Building the Kantorovich potential of three electrons on 7 sites of a square lattice

A finite lattice model has three electrons, at most one per site. The sites are A (0,0), B (1,0), C (1,1), D (2,1), E (3,1), F (1,2), G (2,2):

  A B
    C D E
    F G

The Coulomb pair energy 120/r is rounded to w = 120, 85, 60, 54, 42, 38 at squared distances r² = 1, 2, 4, 5, 8, 10. The mean occupations are ρ = A 0.25, B 0.55, C 0.4, D 0.3, E 0.65, F 0.25, G 0.6. A plan is a mixture of configurations (lists of occupied sites) with these means, and V is the least mean repulsion of any plan. No quantum state with these occupations has less.

The pair energies are
    B   C   D   E   F   G
A 120  85  54  38  54  42
B     120  85  54  60  54
C         120  60 120  85
D             120  85 120
E                  54  85
F                     120

Given any potential u on the sites, call a configuration's repulsion minus its sum of u its net energy. If c is the lowest of the 35 net energies, averaging gives V ≥ c + Σ u_i ρ_i. Start from the Fermi–Amaldi potential, 2/3 of Σ_{j≠i} w_ij ρ_j, rounded: u = A 120, B 124, C 162, D 186, E 109, F 151, G 130. The lowest is ADF, with c = 193 − 120 − 186 − 151 = −264, so V ≥ −264 + 405.4 = 141.4.

If every lowest configuration has at most k electrons in a set S, but ρ(S) > k, raising u on S by δ gains δ(ρ(S) − k), until a fuller configuration ties. Each step scans many sets for an S with a large gain. It lists the configurations that are lowest, then one that ties with them soonest and its present net energy.
1. S = BCEG has ρ = 2.2 but gets none from ADF. BEF has 2 there, at 168 − 124 − 109 − 151 = −216, so δ = 48/2 = 24. Now u = (120, 148, 186, 186, 133, 151, 154), c = −264, V ≥ 194.2.
2. S = DEG has ρ = 1.55 but gets 1 from ADF, BEF. ADG has 2 there, at 216 − 120 − 186 − 154 = −244, so δ = 20. Now u = (120, 148, 186, 206, 153, 151, 174), c = −284, V ≥ 205.2.
3. S = BCD has ρ = 1.25 but gets 1 from ADF, ADG, BEF. BDF has 2 there, at 230 − 148 − 206 − 151 = −275, so δ = 9. Now u = (120, 157, 195, 215, 153, 151, 174), c = −293, V ≥ 207.45.
4. S = ABC has ρ = 1.2 but gets 1 from ADF, ADG, BDF, BEF. ACE has 2 there, at 183 − 120 − 195 − 153 = −285, so δ = 8. Now u = (128, 165, 203, 215, 153, 151, 174), c = −301, V ≥ 209.05.
5. S = BCG has ρ = 1.55 but gets at most 1 from ACE, ADF, ADG, BDF, BEF. CEG has 2 there, at 230 − 203 − 153 − 174 = −300, so δ = 1. Now u = (128, 166, 204, 215, 153, 151, 175), c = −302, V ≥ 209.6.
6. S = ABCFG has ρ = 2.05 but gets 2 from ACE, ADG, BDF, BEF, CEG. ACG has 3 there, at 212 − 128 − 204 − 175 = −295, so δ = 7. Now u = (135, 173, 211, 215, 153, 158, 182), c = −316, V ≥ 209.95.
7. S = BG has ρ = 1.15 but gets at most 1 from ACE, ACG, ADG, BDF, BEF, CEG. BEG has 2 there, at 193 − 173 − 153 − 182 = −315, so δ = 1. Now u = (135, 174, 211, 215, 153, 158, 183), c = −317, V ≥ 210.1.
8. S = ABCDE has ρ = 2.15 but gets 2 from ACG, ADG, BDF, BEF, BEG, CEG. ACE has 3 there, at 183 − 135 − 211 − 153 = −316, so δ = 1. Now u = (136, 175, 212, 216, 154, 158, 183), c = −319, V ≥ 210.25.

The lowest configurations can now be mixed into ρ, and such a plan attains the bound:
probability | configuration | repulsion | sum of u
0.3 | BEG | 54 + 54 + 85 = 193 | 512
0.25 | BDF | 85 + 60 + 85 = 230 | 549
0.2 | CEG | 60 + 85 + 85 = 230 | 549
0.15 | ACE | 85 + 38 + 60 = 183 | 502
0.05 | ACG | 85 + 42 + 85 = 212 | 531
0.05 | ADG | 54 + 42 + 120 = 216 | 535
Hence V = 0.3·193 + 0.25·230 + 0.2·230 + 0.15·183 + 0.05·212 + 0.05·216 = 210.25, which is 94.15 below the mean field, Σ_{i<j} w_ij ρ_i ρ_j = 304.4. Relative to that 94.15, the gap was 73% initially, 5.4% after step 2, 1.3% after step 4, 0.32% after step 6 and 0.16% after step 7.

Since c doesn't depend on ρ, the same u is a tangent bound for every other density:
charge moved | tangent bound | exact | an optimal plan
0.1 from F to C | 210.25 + 0.1·54 = 215.65 | 216.65 | 0.25 ACE + 0.2 BEG + 0.2 CEG + 0.15 BDF + 0.15 BDG + 0.05 BCG
0.15 from E to F | 210.25 + 0.15·4 = 210.85 | 210.85 | 0.25 BDF + 0.2 ACG + 0.2 CEG + 0.15 BEF + 0.15 BEG + 0.05 ADG
0.2 from F to D | 210.25 + 0.2·58 = 221.85 | 227.6 | 0.3 BDG + 0.2 ACE + 0.2 CEG + 0.1 BDE + 0.1 BEG + 0.05 ADE + 0.05 BDF
0.25 from F to E | 210.25 − 0.25·4 = 209.25 | 215.85 | 0.3 BEG + 0.2 ACE + 0.2 CEG + 0.15 BDE + 0.1 BDG + 0.05 ADE